Proving Temple's hypothesis for ¹A₁g, ³Eu and ¹B₁g in He₄H₂⁸⁺ (regular octahedron, R = 2.5 bohr)

Two electrons move in the continuum around fixed nuclei: He(1) and He(2) are the poles of a regular octahedron with every edge R, and He(3), H(1), He(4) and H(2) go round its equator, where R = 2.5. In atomic units Ĥ = h₁ + h₂ + 1/r₁₂, with h = −∇²/2 − 2/r_He(1) − 2/r_He(2) − 2/r_He(3) − 1/r_H(1) − 2/r_He(4) − 1/r_H(2). Energies omit the nuclear repulsion, 8·2/2.5 + 4·4/2.5 + 1/3.5355 + 2·4/3.5355 ≈ 15.346. The point group is D4h, with He(1) at (0, −1.77, 0) and H(1) at (0, 0, 1.77) and the others placed by symmetry. In each of the sectors ¹A₁g (totally symmetric), ³Eu (transforming like x) and ¹B₁g (transforming like x² − y²), the levels are E₀ ≤ E₁ ≤ …, with each multiplet counted once. How much repulsion must a bound on E₁ keep for Temple's inequality to bound E₀?

Bounds are rounded outwards (lower ones and ρ down, upper ones up). Gaps and widths come from the printed numbers, and the gaps are rounded up.

For a normalized ψ of K symmetrized correlated Gaussians, λ = ⟨Ĥ⟩ is an upper bound and r = (Ĥ − λ)ψ is the residual. If λ < ρ ≤ E₁, then (Ĥ − E₀)(Ĥ − ρ) ≥ 0, which gives Temple's E₀ ≥ λ − ‖r‖²/(ρ − λ). Even with half its kinetic energy, h is certified to stay above −10. So with T the electrons' kinetic energy and any s > 0, Ĥ + c ≥ (T + s)/2 for c = 20 + s/2. Dividing the product by Ĥ + c discounts the residual's short wavelengths, and gives the weighted bound E₀ ≥ λ − μ(ρ + c)/(ρ − λ) for a certified μ ≥ 2⟨r|(T + s)⁻¹|r⟩. Both norms are rounded up far enough to cover the rounding of λ.

The states of h below −2.32 are counted by the eigenvalues above 1 of its Birman–Schwinger kernel. Expanding that in 1710 Sturmians, with a bound on the rest, shows that eigenvalue number 23 is at most 0.97, so there are only 22: 4×a₁g + 4×eu + 2×b₁g + 3×a₂u + b₂g + eg + b₂u + b₁u. Gaussian orbitals |i⟩ approximate those, and b₂g + a₁g + eg + eu more allow for correlation. Bounds on their residuals prove h ≥ Σ eᵢ|i⟩⟨i| − 2.32(1 − P), where P projects on all 28. These are the main ones used below, with their radius about the centre of charge, their mean inverse distance from each kind of centre (which shows where they sit) and their e:

orbital | √⟨r²⟩ | ⟨1/r_He(1)⟩ | ⟨1/r_H(1)⟩ | e
1a₁g | 1.64 | 0.71 | 0.46 | −5.309
1eu | 1.82 | 0.78 | 0.42 | −5.007
1b₁g | 1.90 | 0.83 | 0.40 | −4.796
2a₁g | 1.7 | 0.60 | 0.63 | −3.989
1b₂g | 2.1 | 0.50 | 0.39 | −3.354
2eu | 2.0 | 0.57 | 0.43 | −3.157
3eu | 2.8 | 0.42 | 0.35 | −2.748
4a₁g | 2.9 | 0.46 | 0.40 | −2.555
2b₁g | 3.2 | 0.40 | 0.31 | −2.430

Without repulsion a configuration has its bare energy, the sum of its e. A state with an electron outside P is only known to lie above −5.309 − 2.32 = −7.629, a ceiling on every bound from these orbitals. Bazley's projection restores part of the repulsion: by Cauchy–Schwarz, 1/r₁₂ is at least the operator that is (Q r₁₂ Q)⁻¹ on a set Q of configurations and 0 elsewhere, so that replacement lowers every level. A bound is set either by an eigenvalue of the matrix inside Q or by something left outside. Q starts from the lowest two configurations. Each later step adds the lowest one outside if that holds the bound down, and otherwise the one that gains most at that step. The first few give a certificate: with their bare energies D on a diagonal and a rounded matrix M ≥ Q r₁₂ Q, completing squares in D + M⁻¹ − x leaves as many negative ones as there are eigenvalues below x. That is done with the exact M⁻¹ and shown rounded, without terms under 0.0005, and rounding M and x can leave it a little below the table's row for the same configurations. The conclusions use each table's last row, and not these short certificates. Each table also shows how far below λ the two bounds on E₀ fall with that ρ, rounded up.

¹A₁g has 5·6/2 (a₁g⊗a₁g) + 5·6/2 (eu⊗eu) + 2·3/2 (b₁g⊗b₁g) + 3·4/2 (a₂u⊗a₂u) + 2·3/2 (b₂g⊗b₂g) + 2·3/2 (eg⊗eg) + 1·2/2 (b₂u⊗b₂u) + 1·2/2 (b₁u⊗b₁u) = 47 configurations. With K = 128 (130 s), λ = −10.110062, ‖r‖² = 0.149, s = 5, c = 22.5 and μ = 1.25×10⁻⁵.

added to Q | its bare energy | ρ set by | ρ | ρ − λ | Temple gap | weighted gap
nothing |  | (1eu)² | −10.014 | 0.096062 | 1.56 | 0.001625
(1a₁g)² | −5.309 − 5.309 = −10.618 | (1eu)² | −10.014 | 0.096062 | 1.56 | 0.001625
(1eu)² | −5.007 − 5.007 = −10.014 | (1b₁g)² | −9.592 | 0.518062 | 0.288 | 0.000312
(1b₁g)² | −4.796 − 4.796 = −9.592 | Q's matrix | −9.490 | 0.620062 | 0.241 | 0.000263
1eu 3eu | −5.007 − 2.748 = −7.755 | Q's matrix | −9.484 | 0.626062 | 0.238 | 0.000260
1a₁g 2a₁g | −5.309 − 3.989 = −9.298 | Q's matrix | −9.482 | 0.628062 | 0.238 | 0.000260
1eu 2eu | −5.007 − 3.157 = −8.164 | Q's matrix | −9.480 | 0.630062 | 0.237 | 0.000259
all 47 |  | Q's matrix | −9.468 | 0.642062 | 0.233 | 0.000254

Dropping the repulsion already gives ρ > λ. For the first three, with x = −9.494:

rows of M | rows of M⁻¹, to four decimals | diagonal of D + M⁻¹ − x
2.15  −0.73  −0.11 | 0.5413  0.2102  0.0934 | −0.5827
−0.73  2.24  −0.81 | 0.2102  0.5884  0.2031 | 0.0684
−0.11  −0.81  2.46 | 0.0934  0.2031  0.4776 | 0.3796

The quadratic form is about −0.583(v₁ − 0.361v₂ − 0.160v₃)² + 0.395(v₃ + 0.600v₂)² + 0.0020v₂². Outside Q nothing is below 1a₁g 2a₁g at −9.298, so E₁ ≥ −9.494, against the table's −9.490.

³Eu has 5·5 (a₁g⊗eu) + 5·2 (eu⊗b₁g) + 5·2 (eu⊗b₂g) + 3·2 (a₂u⊗eg) + 2·1 (eg⊗b₂u) + 2·1 (eg⊗b₁u) = 55 configurations. With K = 128 (69 s), λ = −9.932529, ‖r‖² = 0.202, s = 5, c = 22.5 and μ = 2.87×10⁻⁵.

added to Q | its bare energy | ρ set by | ρ | ρ − λ | Temple gap | weighted gap
nothing |  | 1eu 1b₁g | −9.803 | 0.129529 | 1.56 | 0.002814
1a₁g 1eu | −5.309 − 5.007 = −10.316 | 1eu 1b₁g | −9.803 | 0.129529 | 1.56 | 0.002814
1eu 1b₁g | −5.007 − 4.796 = −9.803 | Q's matrix | −9.455 | 0.477529 | 0.424 | 0.000785
1b₁g 2eu | −4.796 − 3.157 = −7.953 | Q's matrix | −9.450 | 0.482529 | 0.419 | 0.000777
1eu 1b₂g | −5.007 − 3.354 = −8.361 | Q's matrix | −9.447 | 0.485529 | 0.417 | 0.000772
1b₁g 3eu | −4.796 − 2.748 = −7.544 | Q's matrix | −9.444 | 0.488529 | 0.414 | 0.000768
1eu 2b₁g | −5.007 − 2.430 = −7.437 | Q's matrix | −9.443 | 0.489529 | 0.413 | 0.000766
all 55 |  | Q's matrix | −9.439 | 0.493529 | 0.410 | 0.000760

Dropping the repulsion already gives ρ > λ. For the first three, with x = −9.452:

rows of M | rows of M⁻¹, to four decimals | diagonal of D + M⁻¹ − x
2.79  −0.42  −0.09 | 0.3671  0.0538  0.0191 | −0.4969
−0.42  2.99  −0.35 | 0.0538  0.3474  0.0465 | −0.0036
−0.09  −0.35  2.72 | 0.0191  0.0465  0.3743 | 1.8733

The quadratic form is about 1.873(v₃ + 0.010v₁ + 0.025v₂)² − 0.497(v₁ − 0.107v₂)² + 0.0010v₂². Outside Q nothing is below 1eu 2a₁g at −8.996, so E₁ ≥ −9.452, against the table's −9.450.

¹B₁g has 5·2 (a₁g⊗b₁g) + 5·6/2 (eu⊗eu) + 3·1 (a₂u⊗b₂u) + 2·3/2 (eg⊗eg) = 31 configurations. With K = 128 (150 s), λ = −9.7449508, ‖r‖² = 0.0957, s = 5, c = 22.5 and μ = 3.45×10⁻⁶.

added to Q | its bare energy | ρ set by | ρ | ρ − λ | Temple gap | weighted gap
nothing |  | (1eu)² | −10.014 | −0.2690492 | no bound | no bound
1a₁g 1b₁g | −5.309 − 4.796 = −10.105 | Q's matrix | −9.651 | 0.0939508 | 1.02 | 0.0004719
(1eu)² | −5.007 − 5.007 = −10.014 | Q's matrix | −9.178 | 0.5669508 | 0.169 | 0.0000811
1b₁g 2a₁g | −4.796 − 3.989 = −8.785 | Q's matrix | −9.161 | 0.5839508 | 0.164 | 0.0000789
1eu 2eu | −5.007 − 3.157 = −8.164 | Q's matrix | −9.149 | 0.5959508 | 0.161 | 0.0000773
1eu 3eu | −5.007 − 2.748 = −7.755 | Q's matrix | −9.143 | 0.6019508 | 0.159 | 0.0000766
1b₁g 4a₁g | −4.796 − 2.555 = −7.351 | Q's matrix | −9.135 | 0.6099508 | 0.157 | 0.0000756
all 31 |  | Q's matrix | −9.113 | 0.6319508 | 0.152 | 0.0000731

In this order it takes one configuration to lift ρ above λ. For the first three, with x = −9.167:

rows of M | rows of M⁻¹, to four decimals | diagonal of D + M⁻¹ − x
2.21  −1.08  0.06 | 0.5977  0.2999  0.0507 | −0.3403
−1.08  2.24  −0.52 | 0.2999  0.6209  0.1286 | −0.2261
0.06  −0.52  2.37 | 0.0507  0.1286  0.4489 | 0.8309

The quadratic form is about 0.831(v₃ + 0.061v₁ + 0.155v₂)² − 0.343(v₁ − 0.851v₂)² + 0.0024v₂². Outside Q nothing is below 1eu 2eu at −8.164, so E₁ ≥ −9.167, against the table's −9.161.

Below, E₀ is enclosed by λ and the smallest gap. Separate Ritz calculations bound E₁ from above. The width of E₀'s enclosure is given relative to the ionization energy (the ion's ground energy, from a separate trial function, less this level's upper bound: −5.308 + 10.110 = 4.802 for ¹A₁g, −5.308 + 9.932 = 4.624 for ³Eu, −5.308 + 9.744 = 4.436 for ¹B₁g).

sector | leading configurations of E₀ → E₁ (uncertified) | E₀ | width | E₁ | E₁ − E₀
¹A₁g | (1a₁g)² (90%) → (1eu)² (58%) | [−10.110316, −10.110062] | 0.0053% | [−9.468, −9.445] | [0.642, 0.666]
³Eu | 1a₁g 1eu (98%) → 1eu 1b₁g (98%) | [−9.933289, −9.932529] | 0.016% | [−9.439, −9.431] | [0.493, 0.503]
¹B₁g | 1a₁g 1b₁g (56%) → (1eu)² (50%) | [−9.7450239, −9.7449508] | 0.0016% | [−9.113, −8.988] | [0.631, 0.758]

The lowest triplet is ³Eu, as the same methods give ³B₁g ≥ −9.673, ³A₂g ≥ −9.594, ³A₂u ≥ −8.906 and at least −8.839 in every other sector.